Testing the harmonic approximation for a quartic single well

(a) A particle on the line has H = −d²/dx² + V with V = 2x⁴ + 2x³ (ħ²/2m = 1). E₀ is its lowest energy. Let C be the estimate of E₀ from the harmonic approximation at the minimum of V. Prove or refute the claim E₀ ≥ C.
(b) As in (a), with V = 9x⁴ + 2x³.

Bounds are rounded outwards (lower ones down, upper ones up), and in the proof C is rounded towards E₀. Gaps and percentages come from the rounded numbers as printed.

(a) V has its least value −27/128 at x = −3/4, where its second derivative in x is 9/2. So C = −27/128 + (3/2) = 165/128 > 1.289.

Take ψ = φ = e^(−3(x + 1/4)²/4), so that ψ′/φ = −3x/2 − 3/8. Averaging over the normalized φ², x is Gaussian with mean −1/4 and variance 1/3, so ⟨x⟩ = −1/4, ⟨x²⟩ = 19/48, ⟨x³⟩ = −17/64 and ⟨x⁴⟩ = 355/768. Then
  kinetic = ⟨9x²/4 + 9x/8 + 9/64⟩ = 57/64 − 9/32 + 9/64 = 3/4
  potential = ⟨2x⁴ + 2x³⟩ = 355/384 − 17/32 = 151/384
and E₀ ≤ 3/4 + 151/384 = 439/384 < 1.144. That is less than C, so the claim is false.

A valid lower bound. For real W(x), integrating ‖ψ′ + Wψ‖² by parts gives H = A†A + U, with A = d/dx + W and U = V + W′ − W². As A†A ≥ 0, E₀ ≥ inf U, and a number lies under U if the difference can be written with no negative term. With W = bx + a, U = 2x⁴ + 2x³ − b²x² − 2abx + b − a², and inf U is largest near a = 0.385 and b = 1.08. For W = x + 1/3,
  W′ = 1 and W² = x² + 2x/3 + 1/9
  U = 2x⁴ + 2x³ − x² − 2x/3 + 8/9
  U − 1/2 = 2x⁴ + 2x³ − x² − 2x/3 + 7/18 = 2(x² + x/2 − 2/5)² + (1/10)(x + 2/3)² + 11/450 ≥ 0
so E₀ ≥ 1/2 = 0.5.

So 0.500 ≤ E₀ ≤ 1.144, a gap of 50% of the zero-point energy (1.29). Numerically (uncertified) E₀ ≈ 1.0803. On the same scale the lower bound misses it by 45%, and the upper by 4.9%. C ≈ 1.2891 lies above the numerical E₀ by 16% of that scale.

(b) V has its least value −1/432 at x = −1/6, where its second derivative in x is 1. So C = −1/432 + √(1/2) = √2/2 − 1/432 < 0.71.

With W = ax, U = 9x⁴ + 2x³ − a²x² + a, and inf U is largest near a = 1.83. For W = 2x,
  W′ = 2 and W² = 4x²
  U = 9x⁴ + 2x³ − 4x² + 2
  U − 5/4 = 9x⁴ + 2x³ − 4x² + 3/4 = 9(x² + x/9 − 1/4)² + (1/3)(x + 3/4)² + x²/18 ≥ 0
so E₀ ≥ 5/4 = 1.25. That exceeds C, so the claim is true here.

Upper bound. The mean energy of any trial state is at least E₀. Take ψ = φ = e^(−3(x + 1/12)²/2), so that ψ′/φ = −3x − 1/4. Averaging over the normalized φ², x is Gaussian with mean −1/12 and variance 1/6, so ⟨x⟩ = −1/12, ⟨x²⟩ = 25/144, ⟨x³⟩ = −73/1728 and ⟨x⁴⟩ = 1873/20736. Then
  kinetic = ⟨9x² + 3x/2 + 1/16⟩ = 25/16 − 1/8 + 1/16 = 3/2
  potential = ⟨9x⁴ + 2x³⟩ = 1873/2304 − 73/864 = 5035/6912
and E₀ ≤ 3/2 + 5035/6912 = 15403/6912 < 2.23.

So 1.25 ≤ E₀ ≤ 2.23, a gap of 45% of the zero-point energy (2.18). Numerically (uncertified) E₀ ≈ 2.176. On the same scale the lower bound misses it by 42%, and the upper by 2.5%. C ≈ 0.705 lies below the numerical E₀ by 67% of that scale.